Ground-state bootstrap of two planar rotors with antiferromagnetic coupling

The angles φⱼ have period 2π, and nⱼ = −i ∂/∂φⱼ has no cut-off. H = n₁² + n₂² + V, with
  V = −2 cos φ₁ − 2 cos φ₂ + cos 2φ₁ + 3 cos(φ₁ − φ₂) + cos 2φ₂.
Bound the ground energy E₀ on both sides.

Bounds, including derived ones, are rounded outwards (lower ones down, upper ones up). Gaps and growth factors come from the printed numbers.

The ground state is invariant under (φ₁, φ₂) → (−φ₁, −φ₂) and (φ₁, φ₂) → (φ₂, φ₁). For an angle θ, write i[H, θ] = 2κm with [θ, m] = i, and V′ = i[m, V]. The stationarity of m sin tθ is the recursion 2κt⟨m cos tθ m⟩ = ⟨V′ sin tθ⟩ − ½κt³⟨cos tθ⟩. For instance, at t = 1:
  θ = 2φ₁: κ = 4, m = 0.5n₁, V′ = sin φ₁ − sin 2φ₁ − 1.5 sin(φ₁ − φ₂)
    ⟨m cos θ m⟩ = (−2 + 2⟨cos φ₁⟩ − 8⟨cos 2φ₁⟩ − 3⟨cos(φ₁ + φ₂)⟩ − 2⟨cos 3φ₁⟩ + 2⟨cos 4φ₁⟩ + 3⟨cos(3φ₁ − φ₂)⟩)/32
  θ = φ₁: κ = 1, m = n₁, V′ = 2 sin φ₁ − 2 sin 2φ₁ − 3 sin(φ₁ − φ₂)
    ⟨m cos θ m⟩ = 0.5 − 0.75⟨cos φ₁⟩ − 0.75⟨cos φ₂⟩ − 0.5⟨cos 2φ₁⟩ + 0.5⟨cos 3φ₁⟩ + 0.75⟨cos(2φ₁ − φ₂)⟩
  θ = φ₁ − φ₂: κ = 2, m = 0.5n₁ − 0.5n₂, V′ = sin φ₁ − sin φ₂ − sin 2φ₁ − 3 sin(φ₁ − φ₂) + sin 2φ₂
    ⟨m cos θ m⟩ = −0.375 + 0.125⟨cos φ₁⟩ + 0.125⟨cos φ₂⟩ − 0.25⟨cos(φ₁ + φ₂)⟩ − 0.25⟨cos(φ₁ − φ₂)⟩ − 0.125⟨cos(2φ₁ − φ₂)⟩ − 0.125⟨cos(φ₁ − 2φ₂)⟩ + 0.125⟨cos(3φ₁ − φ₂)⟩ + 0.375⟨cos(2φ₁ − 2φ₂)⟩ + 0.125⟨cos(φ₁ − 3φ₂)⟩

For a real periodic F, H is the local energy ε = (H exp F)/exp F plus a positive form in the operators ∂ⱼ − ∂ⱼF. Take
  F = 0.49 cos φ₁ + 0.49 cos φ₂ − 0.23 cos 2φ₁ − 0.46 cos(φ₁ − φ₂) − 0.23 cos 2φ₂
  ∂₁F = −0.49 sin φ₁ + 0.46 sin 2φ₁ + 0.46 sin(φ₁ − φ₂)
  ∂₂F = −0.49 sin φ₂ − 0.46 sin(φ₁ − φ₂) + 0.46 sin 2φ₂
  ε = −0.6633 − 1.0592 cos φ₁ − 1.0592 cos φ₂ + 0.20005 cos 2φ₁ − 0.4232 cos(φ₁ + φ₂) + 2.08 cos(φ₁ − φ₂) + 0.20005 cos 2φ₂ − 0.2254 cos 3φ₁ − 0.2254 cos(2φ₁ − φ₂) − 0.2254 cos(φ₁ − 2φ₂) − 0.2254 cos 3φ₂ + 0.1058 cos 4φ₁ + 0.2116 cos(3φ₁ − φ₂) + 0.2116 cos(2φ₁ − 2φ₂) + 0.2116 cos(φ₁ − 3φ₂) + 0.1058 cos 4φ₂
A sum of squares proves ε ≥ −2.93, so E₀ ≥ −2.93.

At level L, an operator O combines products of up to L of V's exponentials, and of up to L − 1 with one nⱼ. Every state has ⟨O†O⟩ ≥ 0, and the ground state is stationary and has ⟨O†[H, O]⟩ ≥ 0 too. The least and greatest ⟨H⟩ that they allow bound E₀, by exactly checked semidefinite duals. The gap is from the lower bound to the best trial energy, relative to the energy gained from V, −E₀ ≈ 2.31.

L | operators | lower, from ⟨O†O⟩ alone | lower | upper | gap | seconds
1 | 13 | −2.71 | −2.61 | none | 0.13 | 0.1
2 | 59 | −2.343 | −2.3123 | −1.81 | 0.0019 | 0.6
3 | 153 | −2.3110 | −2.3078098 | −2.13 | 1.9×10⁻⁶ | 10

Trial states give E₀ ≤ −2.15 (a product state) and E₀ ≤ −2.3078053 (all |nⱼ| ≤ 15). The bootstrap's upper bound can't pass about −2.253, the ground energy with n shifted by (1/3, 1/3), whose commutators are the same. With constraints left out at level 2:

restriction | lower | distance from the best trial energy grows by
no exponential multiplies an nⱼ | −2.370 | ×14
only multiples of one term's angle | −2.336 | ×6.3
no product of two exponentials | −2.367 | ×13
no new operator uses 2φ₁ or 2φ₂ | −2.360 | ×12
no new operator uses φ₁ − φ₂ | −2.323 | ×3.4

The constraints bound other means too. The last two columns are uncertified.

mean of | certified at level 2, with ⟨H⟩ ≤ the trial energy | an optimum of ⟨O†O⟩ ≥ 0 at level 1 | product state
cos(φ₁ − φ₂) | [−0.636, −0.596] | −0.64 | −0.58
cos 2φ₁ | [−0.384, −0.348] | −0.39 | −0.42
cos φ₁ | [0.212, 0.232] | 0.23 | 0.23
n₁² | [0.549, 0.612] | 0.47 | 0.68
n₁n₂ | [−0.199, −0.151] | −0.15 | 0 within 10⁻⁴

O = −sin φ₁ + sin φ₂ + 0.1 sin 2φ₁ − 0.3 sin(φ₁ − φ₂) − 0.1 sin 2φ₂ has zero mean, ⟨O[H, O]⟩ ≤ 0.631 and ⟨O²⟩ ≥ 2.695, so E₁ − E₀ ≤ 0.235 (diagonalization gives 0.131). The harmonic approximation min V + ½Σω, with min V ≈ −5.4 and ω ≈ 2.86, 4.38, gives −1.78, which is provably too high.